An exciton in a polarizable monolayer

The Rytova–Keldysh attraction with screening length r₀ = 5 is v = ∫₀^∞ e^(−t) dt/√(r² + 25t²). In excitonic units the relative motion in the continuum plane has H = −½∇² + V, with V = −v. Enclose E, the fourth level with angular momentum m = 0.

Bounds are rounded outwards (lower ones down, upper ones up), and coefficients so as to lower each tangent and raise the parabola. Gaps and percentages come from the printed numbers.

Near 0, v ≈ 0.2 ln(5.615/r) + 0.04r, and far out v ≈ 1/r − 25/r³. Since V ≥ −1/r, the Coulomb level with three nodes, n = 7/2, gives E ≥ −1²/(2·3.5²) = −2/49. V is convex in 1/r, so it lies above its tangent at r = 15, −0.00661 − 0.8315/r. Hence E ≥ −0.00661 − 0.8315²/(2·3.5²) ≥ −0.03484. V is concave in r², so it lies below the parabola −0.03013 + 0.000004134r² that touches at r = 49. Its frequency is ω = √0.000008268, so E ≤ −0.03013 + 7ω ≤ −0.01.

Some values, each from the unrounded v:
r | r·v | V | tangent | parabola
0.9 | 0.358 | −0.397 | −0.930 | −0.0301
3 | 0.637 | −0.212 | −0.284 | −0.0301
7 | 0.822 | −0.117 | −0.125 | −0.0299
10 | 0.881 | −0.0881 | −0.0898 | −0.0297
20 | 0.955 | −0.0477 | −0.0482 | −0.0285
30 | 0.977 | −0.0326 | −0.0343 | −0.0264
40 | 0.986 | −0.0247 | −0.0274 | −0.0235
70 | 0.995 | −0.0142 | −0.0185 | −0.00987
100 | 0.998 | −0.00998 | −0.0149 | 0.0112

Temple's E ≥ ⟨H⟩ − variance/(ρ − ⟨H⟩) needs a floor ρ under all but four levels of m = 0. The tangent at r = 22, with n = 9/2, gives −0.00284 − 0.8988²/(2·4.5²) ≥ −0.02279. Counting nodes in a staircase below V gives ρ = −0.01686.

Lehmann's and Ritz's bounds from (1 + αr)exp(−αr), with a geometric sequence of α chosen afresh in each row. The moments (uncertified) are Ritz's, and the variance is that of the mixture with the highest Temple bound. Gaps are relative to the binding at the best upper bound.
functions | first α | ratio | ⟨r⟩ | ⟨v⟩ | variance | lower | upper | gap/binding | seconds, given the α
4 | 0.1 | 1.5 | 39.1 | 0.0312 | 1.3e-5 | −0.0252 | −0.0229 | 0.094 | 0.09
5 | 0.1 | 1.3 | 31.4 | 0.0403 | 1.4e-5 | −0.02516 | −0.02438 | 0.032 | 0.06
6 | 0.08 | 1.3 | 30.2 | 0.0433 | 1.4e-5 | −0.02512 | −0.02449 | 0.026 | 0.07
8 | 0.05 | 1.5 | 30.6 | 0.0421 | 9.0e-6 | −0.02486 | −0.02447 | 0.016 | 0.08
11 | 0.08 | 1.5 | 30.5 | 0.0424 | 1.8e-6 | −0.024575 | −0.024490 | 0.0035 | 0.1
15 | 0.1 | 1.3 | 30.0 | 0.0431 | 5.3e-7 | −0.024547 | −0.024523 | 9.8e-4 | 0.1
20 | 0.09 | 1.3 | 30.0 | 0.0431 | 1.6e-8 | −0.0245259 | −0.0245238 | 8.6e-5 | 0.2

So −0.0245259 ≤ E ≤ −0.0245238. Half of the variance comes from r < 27 with four functions, and from r < 0.0061 with 20. Relative to the binding energy, the earlier lower bounds fall short of the best upper one by 66% (Coulomb) and 42% (tangent). With reduced mass 0.2 and mean permittivity 2, the units are 0.529 nm and 1360 meV, and the binding is about 33.4 meV.

Some low levels:
m, level | tangent | parabola | lower | upper
0, 1 | −0.2626 | −0.1576 | −0.211895 | −0.211894
1, 1 | −0.1071 | −0.0768 | −0.097623 | −0.097622
0, 2 | −0.1071 | −0.0441 | −0.076350 | −0.076339
2, 1 | −0.0577 | −0.0441 | −0.054712 | −0.054711
1, 2 | −0.0577 | −0.0278 | −0.047990 | −0.047985
0, 3 | −0.0577 | −0.01885 | −0.040026 | −0.040014
So 2p lies at least 0.0212 below 2s, with which 1/r makes it degenerate. The first two s levels' upper bounds give binding energies in the ratio 2.8, against 9 for 1/r.